The electric field gradient at S6 in cyclopentadienethione from energy bounds alone

Cyclopentadienethione, C₅H₄S, is the planar ring C(S)–CH–CH–CH–CH, numbered 1 to 5 in that order, with S6 on C1. The ring atoms lie on a circle in the yz plane, with z pointing from its centre to C1 and numbers increasing from +z towards +y, and outside bonds are radial. Its bonds, and their symmetric copies, are C1–C2 = 1.48, C2–C3 = 1.36, C3–C4 = 1.48, C1–S6 = 1.63 and C–H = 1.09 Å. Ĥ is the Coulomb Hamiltonian of 6 π electrons (44 more are frozen) in 6 orbitals: π₁² π₂² π₃² of Hartree–Fock (RHF) in cc-pVDZ, and the 3 virtual π combinations closest to the STO-3G space. Its rounded integrals define a finite-basis problem, not the continuum one. Energies are in mEh, with totals counted from E(RHF) = −589.152 Eh. The Fock levels are π₁ −519 (23% on C1), π₂ −373 (51% on S6), π₃ −331 (33% each on C2 and C5), π₄ 67 (33% on S6), π₅ 330 (35% on C1) and π₆ 341 (33% each on C3 and C4). Percentages are uncertified weights of orbitals on atoms and, below, of vectors in excitations i → a of the RHF determinant (only the largest are listed).

ψ is the lowest of 95 ¹A₁ states (in C₂v), and A is the electric field gradient at S6, Σq(3x² − r²)/r⁵ over all other charges q, about that nucleus (in a.u.). Operators are projected on these states. Enclose ⟨A⟩ in ψ from the concavity of the lowest energy of Ĥ + λA, using a sharp floor under the second level and these trial states, found anew at each λ in fixed orbitals: configuration interaction truncated by excitation rank. Bounds are rounded outwards. Widths are taken from the printed bounds; other table entries, intermediate steps and diagnostics use unrounded values.

As exceptions, the worked example's bounds on ⟨A⟩, its δ, each λ* and ratios quoted in the text come from the printed numbers. The Ritz bound U is rounded up, and Temple's L down.

Shell by shell, RHF gives 6.099 (nuclei and frozen electrons) − 2×0.296 (π₁) − 2×1.769 (π₂) + 2×0.004 (π₃) ≈ 1.98. A's spectrum lies between A₋ = −3.15 and A₊ = 6.16. With ψ as a trial state, the lowest ¹A₁ level of Ĥ + λ(A − 2) obeys E₀(λ) ≤ E₀(0) + λ(⟨A⟩ − 2). So ⟨A⟩ is enclosed by a Ritz bound U ≥ E₀(0) and Temple's L = E − σ²/(β − E) ≤ E₀(±λ), where E and σ are a trial state's mean energy and spread. β is the second level (at λ = 0, 26% π₁ → π₄) rounded down, and is proved by an untimed Cholesky factorization after lifting the lowest state. λ is in mEh per a.u.

CISDT (64 functions) has U = −72.0. At λ = 50, L = −124.70 − 53.050²/(93 + 124.70) ≈ −137.7, so ⟨A⟩ ≥ 2 + (−137.7 + 72.0)/50 ≈ 0.6. At λ = −50, L = −117.70 − 61.939²/(198 + 117.70) ≈ −129.9, so ⟨A⟩ ≤ 2 + (−72.0 + 129.9)/50 ≈ 3.2.
λ | E | σ | β | L | ⟨A⟩
−200 | −574.8 | 93.5 | −249 | −601.7 | ≤ 4.7
−100 | −233.8 | 48.8 | 91 | −241.2 | ≤ 3.7
−50 | −117.7 | 61.9 | 198 | −129.9 | ≤ 3.2
−20 | −80.6 | 75.3 | 215 | −99.9 | ≤ 3.4
−10 | −74.6 | 77.3 | 213 | −95.5 | ≤ 4.4
0 | −72.1 | 77.4 | 208 | −93.5 | –
10 | −73.3 | 75.2 | 199 | −94.1 | ≥ −0.3
20 | −78.6 | 70.8 | 177 | −98.3 | ≥ 0.6
50 | −124.7 | 53.1 | 93 | −137.7 | ≥ 0.6
100 | −297.5 | 84.4 | −130 | −340.1 | ≥ −0.7
200 | −765.9 | 143 | −621 | −908.0 | ≥ −2.2

Summed over excited states, the uncertified curvature −E₀″(0) is χ = 2×1.80²/306 (74% π₂ → π₄) + 2×0.831²/357 (34% π₃² → π₄²) + 2×0.873²/494 (55% π₁ → π₄) + 2×0.828²/559 (35% π₂² → π₄²) + … ≈ 0.0344. If the uncertainty δ = U − L(0) = 21.5 and χ stayed constant, ±λ would give a width of 2δ/λ + χλ, which is least, 2.4, at λ* = √(43.0/0.0344) ≈ 35. Of the actual 2.6, rounding aside, about 76% comes from curvature, 17% from the errors of L and the rest from the error of U.

For each trial space, trying round λ in a range set by λ*, the excitation gap and A's spread, and with the width in units of 0.102, the distance from RHF's 1.979 to the uncertified true 2.081:
trial | dimension | ms each | δ | λ* | best λ tried | lower | upper | width
RHF | 1 | <0.1 | 250 | 120 | 20, −50 | A₋ | A₊ | 91
CISD | 31 | <0.1 | 23 | 37 | 20, −50 | 0.3 | 3.6 | 32
CISDT | 64 | 0.1 | 22 | 35 | ±50 | 0.6 | 3.2 | 25
CISDTQ | 89 | 0.2 | 0.64 | 6.1 | ±5 | 1.86 | 2.30 | 4.3
CISDTQ5 | 94 | 0.2 | 0.51 | 5.4 | ±5 | 1.89 | 2.27 | 3.7

From CISDT to CISDTQ5, δ shrinks 43-fold and the width 6.8-fold. Every interval contains the RHF value, 1.979, so the direction of the correlation shift is not decided. ⟨A⟩ is positive, as CISD is the first to prove. Of the uncertified shift, 0.102, changes of occupation (chiefly π₂ −0.098, π₃ −0.088, π₄ +0.127, π₅ +0.053 and π₆ +0.057) supply −0.097. The other 0.199 is off-diagonal, A_pq times the density matrix, with its largest terms from π₂–π₄ (2×1.90×0.0250 ≈ 0.095), π₂–π₅ (2×0.960×0.0314 ≈ 0.060) and π₄–π₅ (2×1.02×0.0110 ≈ 0.022).